A band-filling lower bound for the infinite-U Hubbard model on the face-centred cubic lattice at n = 5/6

Spin-½ electrons move on an infinite three-dimensional lattice, and the operators c are projected so that no site is doubly occupied. The bond vectors, in the lattice basis, are (1,0,0), (0,1,0), (0,0,1), (1,0,−1), (1,−1,0), (0,1,−1). Each site has twelve bonds.

  H = −Σ_bonds t T_ij,

with T_ij = Σ_σ (c†_iσ c_jσ + h.c.) and n_i = n_i↑ + n_i↓. Here t = −1. There are n = 5/6 electrons per site, and e is the ground-state energy per site. How well does Pauli's principle for the projected operators bound e?

Bounds are rounded outwards (lower ones down, upper ones up), and a tiny safety margin can shift even round values. Gaps and percentages come from the printed numbers.

All sites are equivalent, so a ground state averaged over lattice symmetries and spin rotations has ⟨n_iσ⟩ = 5/12. The projected operators obey {c_iσ, c†_jσ} = δ_ij (1 − n_i,−σ), so a level ε of the hopping matrix holds at most 7/12 of an electron of each spin. For any μ,
  e ≥ (5/6)μ + 2 avg f(ε), with f = min(0, τ) and τ = (7/12)(ε − μ),
where avg is the mean over the levels.

The band is ε = 2 cos k₁ + 2 cos k₂ + 2 cos k₃ + 2 cos(k₁ − k₃) + 2 cos(k₁ − k₂) + 2 cos(k₂ − k₃). Let w sum the products of t over the walks of j steps from the origin to each site. By j:
    1: −1 on (−1,0,0), (−1,0,1), (−1,1,0), (0,−1,0), (0,−1,1), (0,0,−1), (0,0,1), (0,1,−1), (0,1,0), (1,−1,0), (1,0,−1), (1,0,0). Σw² = 12.
    2: 12 on (0,0,0); 4 on 18 sites; 2 on 24 sites; 1 on 12 sites. Σw² = 540.
    3: −48 on (0,0,0); −45 on 12 sites; −24 on 6 sites; −18 on 24 sites; −12 on 12 sites; −9 on 24 sites; −6 on 8 sites; −3 on 48 sites; −1 on 12 sites. Σw² = 42240.
    4: 540 on (0,0,0); 360 on 12 sites; 288 on 6 sites; 204 on 24 sites; 148 on 12 sites; 96 on 24 sites; 72 on 8 sites; 52 on 48 sites; 36 on 6 sites; 24 on 36 sites; 16 on 24 sites; 12 on 24 sites; 6 on 24 sites; 4 on 48 sites; 1 on 12 sites. Σw² = 4038300.
    5: −4320 on (0,0,0); −3520 on 12 sites; −2640 on 6 sites; −2080 on 24 sites; −1600 on 12 sites; −1240 on 24 sites; −960 on 8 sites; −710 on 48 sites; −480 on 6 sites; −405 on 12 sites; −370 on 24 sites; −280 on 24 sites; −220 on 24 sites; −160 on 24 sites; −115 on 48 sites; −100 on 24 sites; −50 on 48 sites; −40 on 12 sites; −30 on 24 sites; −25 on 24 sites; −20 on 24 sites; −10 on 48 sites; −5 on 48 sites; −1 on 12 sites. Σw² = 423550512.
The moment M_j = avg ε^j is (−1)^j w at the start, and M_2j = Σw². These and longer walks give M_1 = 0, M_2 = 12, M_3 = 48, M_4 = 540, M_5 = 4320, M_6 = 42240, M_7 = 403200 and M_8 = 4038300.

A site's |t| add up to 12, so x = ε/12 lies in [−1, 1], and any polynomial p(x) ≤ f there gives a bound. It suffices that p ≤ 0 and p ≤ τ, which exact root isolation confirms. The mean of x^j is M_j/12^j.
  μ = 1.7: τ = (7/12)ε − 119/120, p = −5.438x² + 5.041x − 1.169, and 17/12 + 2(−1.169 − 5.438 × 1/12) gives e ≥ −1.8277.
  μ = 1.3: τ = (7/12)ε − 91/120, p = 3.665x⁴ − 1.024x³ − 6.613x² + 4.903x − 0.932, and 13/12 + 2(−0.932 − 6.613 × 1/12 − 1.024 × 1/36 + 3.665 × 5/192) gives e ≥ −1.7489.
  μ = 1.7: τ = (7/12)ε − 119/120, p = −35.412x⁶ + 40.145x⁵ + 10.278x⁴ − 15.382x³ − 6.48x² + 6.204x − 1.023, and 17/12 + 2(−1.023 − 6.48 × 1/12 − 15.382 × 1/36 + 10.278 × 5/192 + 40.145 × 5/288 − 35.412 × 55/3888) gives e ≥ −1.6366.
For the last, with each entry rounded from its exact value:
ε | τ | f | p
−12 | −7.992 | −7.992 | −63.604
−9 | −6.242 | −6.242 | −15.409
−6 | −4.492 | −4.492 | −4.988
−3 | −2.742 | −2.742 | −2.746
0 | −0.992 | −0.992 | −1.023
3 | 0.758 | 0 | −0.047
6 | 2.508 | 0 | −0.120
9 | 4.258 | 0 | −0.028
12 | 6.008 | 0 | −1.670

Upper bounds come from trial states. Uncorrelated sites, filled at random, have energy 0. A Fermi sea with one fixed spin direction on each site (a net spin of 0.42 per site) gives e ≤ −1.0558. Separate rods holding 13/24 of the bonds, in matrix-product states of bond dimension 50, give e ≤ −0.7801. A gap is the distance from a lower bound to −1.0558, relative to the energy 1.0558 gained over the uncorrelated sites.

Higher degrees use longer walks:
highest degree allowed | μ | lower bound | gap | seconds
2 | 1.7 | −1.8277 | 73% | 0.1
4 | 1.3 | −1.7489 | 66% | 0.1
6 | 1.7 | −1.6366 | 55% | 0.1
8 | 1.31 | −1.6040 | 52% | 0.2
12 | 1.36 | −1.5775 | 49% | 0.3
16 | 1.21 | −1.5589 | 48% | 0.3
24 | 1.21 | −1.5464 | 46% | 0.8

Without the projection, the degree-24 bound on the free band is −2.4491, a gap of 132%. The table's last row closes 65% of that.

Anderson's bound instead spreads one cell of H − μN over equivalent terms of an operator h on the sites 001 010 011 100 101 110, numbered from 1, and takes its lowest level over all particle numbers. Sites are named by position, so 100 is the site at (1,0,0). The best weights, at μ = 11.67, round to
  h = 6(T_12 + T_13 + T_14 + T_15 + T_23 + T_24 + T_26 + T_35 + T_36 + T_45 + T_46 + T_56)/12 − 11.67(n_1 + n_2 + n_3 + n_4 + n_5 + n_6)/6.
With 0, 1, 2, … electrons the lowest levels are about 0.00, −2.95, −5.89, −8.09, −10.34, −11.725, −11.67. The proved minimum gives e ≥ −11.7251 + 11.67 × 5/6 = −2.0001.
Below, n varies, and new upper bounds are from mean-field states.
n | no projection | degree 24 | cluster | upper bound
1/8 | −0.4928 | −0.4913 | −0.7501 | −0.4667
1/4 | −0.9488 | −0.9396 | −1.5001 | −0.8501
1/2 | −1.7291 | −1.6004 | −2.2808 | −1.3067
3/4 | −2.3051 | −1.7250 | −2.2808 | −1.2605
5/6 | −2.4491 | −1.5464 | −2.0001 | −1.0558
7/8 | −2.5121 | −1.3731 | −1.5001 | −0.8936
The cluster never beats the degree-24 bound here.

Result: −1.5464 ≤ e ≤ −1.0558, a gap of 46%. The lower bound comes from band filling at degree 24, by a separate certificate that is not shown.